²⁴F in the d5/2–s1/2 shell model with a surface delta force, spin 2

²⁴F is modelled as one proton and seven neutrons outside an inert ¹⁶O core, in the finite basis of the orbits 0d5/2 and 1s1/2 at ε = 0 and 0.9 MeV. They interact only through the surface delta force −4πA δ(Ω₁₂), with all radial integrals set to 1 and A = 0.5 MeV for pairs of isospin 0 and 0.7 MeV for isospin 1. Bound E, the lowest of the 3 levels with spin I = 2.

After allowing for any numerical error, bounds are rounded outwards (lower ones down, upper ones up). Gaps come from the printed numbers, and each set of other percentages is rounded to sum to 100%.

Diagonal elements of the interaction V, in MeV:
d5/2–d5/2, J = 0…5: −2.10, −0.81, −0.48, −0.46, −0.20, −0.71
d5/2–s1/2, J = 2, 3: −0.40, −1.00 (T = 0) and −0.84, 0 (T = 1)
s1/2–s1/2, J = 0, 1: −0.70, −0.50
Between J = 0 pairs in d5/2, s1/2, V ≈ [−2.10, −1.21; −1.21, −0.70].

Average over all determinants of protons (d5/2)¹, neutrons (d5/2)⁶ (s1/2)¹. Pair counts times means of the unrounded V, isospin 0 then 1, are 3.5·(−0.643) + 17.5·(−0.420) for d5/2–d5/2 and 0.5·(−0.750) + 6.5·(−0.350) for d5/2–s1/2. With Σε = 0.9, this centroid, taken without regard to spin, is −11.35.

H is the sum over 28 pairs of V + (ε₁ + ε₂)/7, whose lowest eigenvalues, with their (J, T), are at least −2.740 (0, 1), −1.360 (3, 0), −1.242 (2, 1) and −1.186 (1, 0). So E ≥ 28·(−2.740) ≥ −76.72. By Yang's bound one pair state holds at most 8·10/(2·16) = 5/2 pairs, so filling the multiplets gives E ≥ (15/2)·(−2.740) + (35/2)·(−1.360) + 3·(−1.242) ≥ −48.08.

Minimizing ⟨H⟩ over two-body density matrices that obey necessary conditions gives a lower bound. Coupled to good angular momentum, the matrix has 16 entries, with ⟨I²⟩ = 6 (which fixes the spin only on average) and ⟨T²⟩ ≥ 12. D, Q and G require ⟨O†O⟩ ≥ 0 for O = aa, a†a† and a†a, and T1 and T2 require ⟨O†O + OO†⟩ ≥ 0 for a†a†a† and a†a†a, in blocks labelled by the rank and isospin of O. Where a row's optimum clearly violates a block not yet imposed, one is named. The last row gives up isospin averaging, to fix exactly Z = 1 valence proton.
conditions | blocks, largest size | E ≥ | gap | violated eigenvalue | time
D | 8, 2 | −38.7275 | 972% | G(1, 0): −4.4 | 10 ms
DQ | 16, 2 | −38.0638 | 948% | G(1, 0): −3.0 | 10 ms
DG | 20, 3 | −16.2686 | 170% | Q(3, 0): −0.021 | 20 ms
DQG | 28, 3 | −16.2100 | 168% | T2(3/2, 1/2): −0.25 | 30 ms
+T1 | 40, 6 | −14.3571 | 102% | T2(3/2, 1/2): −0.056 | 40 ms
+T2 | 55, 18 | −13.9690 | 88% | – | 90 ms
+sharp Z | 62, 36 | −11.5081 | 0.0036% | – | 0.3 s
From above, diagonalization (8 states, 10 ms) gives −11.5080. So −11.5081 ≤ E ≤ −11.5080 MeV, with the lower bound from the +sharp Z row, whose own certificate isn't printed. Gaps to that upper bound are shares of 2.80 MeV, the depth of V's lowest eigenvalue.

In the trial state, the DQG certificate's squares make up its gap of 4.7020 MeV (G 61%, D 23%, Q 16%). Of its 12 G blocks, these matter most. Listed, from unrounded values, are the lowest eigenvalue at the DQ optimum, the MeV lost if the block is dropped, its squares' value in the trial state, and the main transitions in its leading square.
block | eigenvalue | loss | value | transitions
(3, 0) | −1.45 | 7.0 | 2.05 | 38% d5/2→s1/2, 38% s1/2→d5/2, 24% d5/2→d5/2
(1, 0) | −3.00 | 1.0 | 0.33 | 92% s1/2→s1/2, 8% d5/2→d5/2
(2, 0) | −1.45 | 0.15 | 0.18 | 73% d5/2→d5/2, 14% d5/2→s1/2, 13% s1/2→d5/2
(5, 0) | −0.62 | 0.028 | 0.32 | 100% d5/2→d5/2

The orbits' occupations (uncertified), and the number of pairs in the fullest J = 0 isotriplet:
optimum | d5/2 | s1/2 | pairs
DQ | 6.00 | 2.00 | 13.50
DQG | 6.00 | 2.00 | 1.61
+T1 | 6.36 | 1.64 | 1.92
+T2 | 6.49 | 1.51 | 1.65
diagonalization | 6.89 | 1.11 | 1.15

The lowest level of each of these spins, with the same H, has these two lower bounds and upper bound:
I | DQG | +T2, proton number fixed exactly | E ≤
0 | −16.58 | −11.01 | −10.99
1 | −16.46 | −11.17 | −10.94
2 | −16.21 | −11.51 | −11.50
3 | −15.80 | −11.63 | −11.62
4 | −15.20 | −10.97 | −10.88
5 | −14.46 | −10.15 | −10.14
Above the I = 3 level, I = 2 lies at 0.11 to 0.13, I = 0 lies at 0.61 to 0.64 and I = 1 lies at 0.45 to 0.69 MeV, and I = 4 and 5 lie above it too.